Enclosing the natural occupation numbers of PbH₂

PbH₂ lies in the yz plane, with z pointing from Pb along the bisector of its two equal bonds. It has Pb–H = 1.87 Å and ∠HPbH = 90°. Ĥ is the Coulomb Hamiltonian of 6 electrons (18 more are frozen) in 11 orbitals: 5a₁² 3b₂² 6a₁² of Hartree–Fock (RHF) in def2-TZVP (whose core potential replaces a further 60 electrons, not counted in the labels), and the span of their 8 most occupied MP2 natural virtuals. Its rounded integrals define a finite-basis problem, not the continuum one. Energies are in mEh, with totals counted from E(RHF) = −192.952 Eh. The Fock levels are 5a₁ −640, 3b₂ −384, 6a₁ −327, 3b₁ 112, 4b₂ 260, 7a₁ 338, 8a₁ 474, 9a₁ 549, 5b₂ 577, 4b₁ 586 and 2a₂ 652. Percentages are uncertified weights of vectors in excitations i → a of the RHF determinant (only the largest are listed).

ψ is the lowest of 2361 ¹A₁ states (in C₂v), and n₁ ≥ … ≥ n₁₁ are the eigenvalues of its spin-summed one-electron density matrix. Given sharp floors L under its energy and β under the next level, bound them from the energies E and occupations of trial states φ: configuration interaction truncated by excitation rank. Bounds are rounded outwards. Widths are taken from the printed bounds; other table entries, intermediate steps and diagnostics use unrounded values.

As an exception, sums of occupations come from their rounded bounds. The margin (±) from Weyl's inequality is rounded up.

The second ¹A₁ level (42% 6a₁² → 3b₁²), rounded down, is β = 304. A verified Cholesky factorization of Ĥ − β plus a rank-one term proves that only ψ lies below it (this step needs the whole matrix, and is not timed below). A converged Temple bound gives L ≈ −71.2993. By Eckart, the angle between φ and ψ has sin²θ ≤ (E − L)/(β − L). Half of any orbital's occupation is a probability, sin²α, and no measurement separates two states by more than their angle, so α moves by at most θ. By min–max this holds for each n_k.

CISD lies 3.1202 above L, so θ ≤ arcsin √(3.1202/375.299) ≈ 0.09131. Its n₄ = 0.0353 has α = 0.1332, so ψ's lies between 2 sin²(0.1332 − θ) and 2 sin²(0.1332 + θ), in [0.003, 0.100]. Its n₃ = 1.9508 has α = 1.4133, so ψ's lies between 2 sin²(1.4133 − θ) and 2 sin²(1.4133 + θ), in [1.878, 1.992]. Weyl's inequality with the trace distance gives only n₄ = 0.0353 ± 0.183, which does not even prove it positive. The last column divides by the uncertified true n₄ = 0.0405.
φ | dimension | ms to find φ | E − L | θ ≤ | true θ (uncertified) | n₃ of φ | of ψ | n₄ of φ | of ψ | width/n₄
RHF | 1 | <0.1 | 71.3 | 0.452 | 0.26 | 2 | [1.620, 2] | 0 | [0, 0.380] | 9.4
CISD | 98 | 2 | 3.12 | 0.0914 | 0.043 | 1.9508 | [1.878, 1.992] | 0.0353 | [0.003, 0.100] | 2.4
CISDT | 452 | 19 | 2.47 | 0.0812 | 0.037 | 1.9495 | [1.886, 1.988] | 0.0364 | [0.005, 0.093] | 2.2
CISDTQ | 1275 | 460 | 0.0355 | 0.00974 | 0.0035 | 1.9432 | [1.936, 1.950] | 0.0404 | [0.035, 0.047] | 0.30
CISDTQ5 | 2043 | 3100 | 0.0201 | 0.00733 | 0.0026 | 1.9432 | [1.9381, 1.9480] | 0.0404 | [0.0364, 0.0447] | 0.20

With CISDTQ5's θ ≤ 0.00733:
occupation | φ's natural orbital | in φ | α | in ψ
n₁ | 100% 5a₁ | 1.9719 | 1.4520 | [1.9683, 1.9753]
n₂ | 100% 3b₂ | 1.9494 | 1.4110 | [1.9446, 1.9539]
n₃ | 100% 6a₁ | 1.9432 | 1.4014 | [1.9381, 1.9480]
n₄ | 99% 4b₂ | 0.0404 | 0.1427 | [0.0364, 0.0447]
n₅ | 94% 7a₁ | 0.0347 | 0.1321 | [0.0309, 0.0387]
n₆ | 97% 3b₁ | 0.0305 | 0.1238 | [0.0270, 0.0342]
n₇ | 83% 8a₁ | 0.0071 | 0.0596 | [0.0054, 0.0090]
n₈ | 99% 5b₂ | 0.0064 | 0.0567 | [0.0048, 0.0082]
n₉ | 97% 4b₁ | 0.0058 | 0.0539 | [0.0043, 0.0075]
n₁₀ | 82% 9a₁ | 0.0053 | 0.0517 | [0.0039, 0.0070]
n₁₁ | 100% 2a₂ | 0.0053 | 0.0513 | [0.0038, 0.0069]

The weak occupations, from n₄ on, add up to [0.116, 0.157], while 6 less the others gives [0.122, 0.149]. Between 0.02 and 1.98, a common rule for choosing active orbitals, lie n₁ to n₆, and provably no others. Lowering L by 0.1 would widen n₄ to [0.030, 0.052], by 1 to [0.016, 0.075] and by 10 to [0, 0.180].